Two coupled potential curves

(a) A particle on the line with two internal states has H = −d²/dx² + [[V₁, C], [C, V₂]] (ħ²/2m = 1), with V₁ = 4x² + 2x, V₂ = x² − x and C = x. Enclose its lowest energy E₀.
(b) As in (a), with V₂ = x² − x + 2.

Bounds are rounded outwards (lower ones down, upper ones up). Gaps and percentages come from the rounded numbers as printed.

(a) Each channel obeys −d²/dx² ≥ W′ − W² with a W of its own. So with Uᵢ = Vᵢ + Wᵢ′ − Wᵢ², H ≥ E if U₁ > E and (U₁ − E)(U₂ − E) ≥ C² everywhere.

Take W₁ = W₂ = 2x/3, and E = 0. Then
  U₁ − E = 32x²/9 + 2x + 2/3 = (32/9)(x + 9/32)² + 37/96
  U₂ − E = 5x²/9 − x + 2/3
  (U₁ − E)(U₂ − E) − C² = 160x⁴/81 − 22x³/9 − 7x²/27 + 2x/3 + 4/9 = (160/81)(x² − 99x/160 − 3/10)² + (1/240)(x − 8)² + 143x²/864
so E₀ ≥ 0.

Take W₁ = 4x/3 + 1/3 and W₂ = 5x/6 − 1/2, and E = 1/3. Then
  U₁ − E = 20x²/9 + 10x/9 + 8/9 = (20/9)(x + 1/4)² + 3/4
  U₂ − E = 11x²/36 − x/6 + 1/4
  (U₁ − E)(U₂ − E) − C² = 55x⁴/81 − 5x³/162 − 29x²/81 + 7x/54 + 2/9 = (55/81)(x² − x/44 − 3/8)² + (239/1584)(x + 187/478)² + 1189/11472
so E₀ ≥ 1/3 > 0.333.

Upper bound. Put exp(−a(x − bᵢ)²/2) in channel i, with overlap exp(−a(b₁ − b₂)²/4). For a = 1, b₁ = 1/2 and b₂ = 1/2, the channels' energies are 1/2 + 2 + 2 = 9/2 and 1/2 + 1/2 − 1/4 = 3/4, and their coupling is 1/2. So E₀ ≤ 21/8 − √((15/8)² + 1/4) = 21/8 − √241/8 < 0.685.

So 0.333 ≤ E₀ ≤ 0.685, a gap of 35% of the height above the lower adiabatic curve's minimum (1.02). Numerically (uncertified) E₀ ≈ 0.6562. On the same scale the lower bounds 0.000 and 0.333 miss it by 64% and 32%, and the upper by 2.8%.

(b) Take W₁ = W₂ = x/2, and E = 0. Then
  U₁ − E = 15x²/4 + 2x + 1/2 = 2(x + 1/2)² + 7x²/4
  U₂ − E = 3x²/4 − x + 5/2
  (U₁ − E)(U₂ − E) − C² = 45x⁴/16 − 9x³/4 + 27x²/4 + 9x/2 + 5/4 = (45/16)x²(x − 2/5)² + (81/20)(x + 5/9)² + 9x²/4
so E₀ ≥ 0.

Take W₁ = 7x/4 + 1/2 and W₂ = 7x/8 − 3/8, and E = 7/5. Then
  U₁ − E = 15x²/16 + x/4 + 1/10 = (15/16)(x + 2/15)² + 1/12
  U₂ − E = 15x²/64 − 11x/32 + 427/320
  (U₁ − E)(U₂ − E) − C² = 225x⁴/1024 − 135x³/512 + 193x²/1024 + 383x/1280 + 427/3200 = (x + 2/5)²[(225/1024)(x − 1)² + 71/256] + (1/128)(x − 9/5)² + 183/6400
so E₀ ≥ 7/5 = 1.4.

For a = 2, b₁ = −1/4 and b₂ = 1, the channels' energies are 1 + 1 − 1/4 = 7/4 and 1 + 1/4 + 2 = 13/4, and their coupling is 3e^(−25/32)/8. So E₀ ≤ 5/2 − √((3/4)² + 9e^(−25/16)/64) < 1.731.

So 1.400 ≤ E₀ ≤ 1.731, a gap of 17% of the height above the lower adiabatic curve's minimum (1.95). Numerically (uncertified) E₀ ≈ 1.6698. On the same scale the lower bounds 0.000 and 1.400 miss it by 86% and 14%, and the upper by 3.1%.